Barta's rule for spinless fermions on a graph of five sites and seven bonds

The bonds ⟨ij⟩ are 1–2, 1–3, 1–4, 2–3, 2–4, 3–4, 4–5. N fermions have H = Σ [V nᵢnⱼ − t(cᵢ†cⱼ + cⱼ†cᵢ)]. Does Barta's rule, that E₀ ≥ min Hψ/ψ for positive ψ, apply to the lowest level E₀ of the sector named? Enclose that level.
  (a) N = 2; t = 1 on 4–5 and 2 elsewhere; V = 1 on 1–2, 1–3, 2–3 and 2 elsewhere; even under the site swap (1 2)
  (b) N = 2; t = −1; V = 1; even under the site swap (1 2)
  (c) N = 2; t = −2 on 1–2, 1–3, 2–3 and 2 elsewhere; V = 6 on 1–2, 1–3, 2–3 and 1 elsewhere; even under the site swap (1 2)

Bounds are rounded outwards (lower ones down, upper ones up). Percentages come from the rounded numbers as printed.

(a) Label each site by its occupation, and order the creation operators by site. A symmetry relabels them, and reordering gives a sign. The amplitudes (with their weights) are ψ₁ on 10100 (2), ψ₂ on 10010 (2), ψ₃ on 10001 (2), ψ₄ on 00110 (1), ψ₅ on 00101 (1), ψ₆ on 00011 (1). Configurations unrelated to these vanish in this sector. The weight w counts the configurations that share an amplitude, up to a sign. H is symmetric for the squared norm Σ wψ², and ⟨H⟩ = Σ wψ(Hψ)/Σ wψ². Now
  (Hψ)₁ = −ψ₁ − 2ψ₂ + 2ψ₄
  (Hψ)₂ = −2ψ₁ − ψ₃ − 2ψ₄
  (Hψ)₃ = −ψ₂ − 2ψ₃ − 2ψ₅ − 2ψ₆
  (Hψ)₄ = 4ψ₁ − 4ψ₂ + 2ψ₄ − ψ₅
  (Hψ)₅ = −4ψ₃ − ψ₄ − 2ψ₆
  (Hψ)₆ = −4ψ₃ − 2ψ₅ + 2ψ₆
The rule needs every off-diagonal element of H to be negative or zero. Around ψ₂ → ψ₁ → ψ₄ → ψ₂ the elements are −2, 2, −4. An odd number are positive, and changing the signs of amplitudes keeps the elements' product. So they cannot all be made negative, and the rule does not apply.

For an upper bound, ψ = (0, 1, 4, 1, 4, 3) has Hψ = (0, −6, −23, −6, −23, −18) and ⟨H⟩ = (−12 − 184 − 6 − 92 − 54)/(2 + 32 + 1 + 16 + 9) = −29/5 = −5.8.

Making every off-diagonal element negative can only lower E₀, as replacing ψ by |ψ| shows, and then the rule holds. That matrix maps (6, 7, 12, 8, 12, 9) to (−36, −40, −73, −48, −74, −54), so E₀ ≥ −37/6 ≥ −6.1667. Completing squares keeps the signs:
  ⟨ψ|H + 6|ψ⟩ = (1/2)(−2ψ₃ − ψ₅ + 4ψ₆)² + (2/5)(5ψ₁ − 2ψ₂ + 2ψ₄)² + (1/6)(−2ψ₂ + 6ψ₃ − 5ψ₅)² + (1/12)(−5ψ₂ − 3ψ₄ + 4ψ₅)² + (1/2260)(−73ψ₂ + 113ψ₄)² + (598/113)ψ₂² ≥ 0,
so E₀ ≥ −6.

Hence −6 ≤ E₀ ≤ −5.8, a gap of 3.4% of the trial energy's depth below the best unsymmetrized configuration (at 0). Numerically (uncertified) E₀ ≈ −5.8013, so the lower bound has over 99% of the slack.

(b) Now
  (Hψ)₁ = 2ψ₁ + ψ₂ − ψ₄
  (Hψ)₂ = ψ₁ + 2ψ₂ + ψ₃ + ψ₄
  (Hψ)₃ = ψ₂ + ψ₃ + ψ₅ + ψ₆
  (Hψ)₄ = −2ψ₁ + 2ψ₂ + ψ₄ + ψ₅
  (Hψ)₅ = 2ψ₃ + ψ₄ + ψ₆
  (Hψ)₆ = 2ψ₃ + ψ₅ + ψ₆
Around ψ₅ → ψ₃ → ψ₆ → ψ₅ the elements are 2, 1, 1, so again the rule does not apply.

For an upper bound, ψ = (−4, 5, −6, −10, 11, 0) has Hψ = (7, −10, 10, 19, −22, −1) and ⟨H⟩ = (−56 − 100 − 120 − 190 − 242)/(32 + 50 + 72 + 100 + 121) = −1.888. Yet (1, 3, 3, 1, 2, 3) goes to (4, 11, 11, 7, 10, 11), from which the rule would give the false E₀ ≥ 11/3.

With its off-diagonal elements made negative, H maps (3, 4, 7, 8, 12, 8) to (−6, −10, −17, −18, −30, −18), so E₀ ≥ −5/2 = −2.5. Better,
  ⟨ψ|H + 2|ψ⟩ = (1/3)(2ψ₃ + ψ₅ + 3ψ₆)² + (1/2)(4ψ₁ + ψ₂ − ψ₄)² + (1/10)(5ψ₂ + 5ψ₄ + 2ψ₅)² + (1/5)(5ψ₂ + 2ψ₃ − ψ₅)² + (1/60)(13ψ₃ + 8ψ₅)² + (21/20)ψ₃² ≥ 0,
so E₀ ≥ −2.

Hence −2 ≤ E₀ ≤ −1.888, a gap of 5.9% of the trial energy's depth below the best unsymmetrized configuration (at 0). Numerically E₀ ≈ −1.8920, so the lower bound has 96% of the slack.

(c) Now
  (Hψ)₁ = 8ψ₁ − 2ψ₂ + 2ψ₄
  (Hψ)₂ = −2ψ₁ + 3ψ₂ − 2ψ₃ + 2ψ₄
  (Hψ)₃ = −2ψ₂ + 2ψ₃ + 2ψ₅ − 2ψ₆
  (Hψ)₄ = 4ψ₁ + 4ψ₂ + ψ₄ − 2ψ₅
  (Hψ)₅ = 4ψ₃ − 2ψ₄ − 2ψ₆
  (Hψ)₆ = −4ψ₃ − 2ψ₅ + ψ₆
Around ψ₅ → ψ₃ → ψ₆ → ψ₅ the elements are 4, −2, −2, so again the rule does not apply.

For an upper bound, ψ = (−1, −2, −2, 4, 4, 0) has Hψ = (4, 8, 8, −16, −16, 0) and ⟨H⟩ = (−8 − 32 − 32 − 64 − 64)/(2 + 8 + 8 + 16 + 16) = −4. Yet (1, 1, 1, 1, 1, 2) goes to (8, 1, −2, 7, −2, −4), from which the rule would give the false E₀ ≥ −2.

With its off-diagonal elements made negative, H maps (2, 4, 6, 7, 10, 7) to (−6, −18, −30, −37, −52, −37), so E₀ ≥ −37/7 ≥ −5.2858. Better,
  ⟨ψ|H + 4|ψ⟩ = (1/5)(−4ψ₃ − 2ψ₅ + 5ψ₆)² + (2/3)(6ψ₁ − ψ₂ + ψ₄)² + (1/20)(6ψ₃ − 5ψ₄ + 8ψ₅)² + (1/28)(−8ψ₂ + 14ψ₃ + 3ψ₄)² + (58/21)(2ψ₂ + ψ₄)² ≥ 0,
so E₀ ≥ −4. The bounds meet, so E₀ = −4.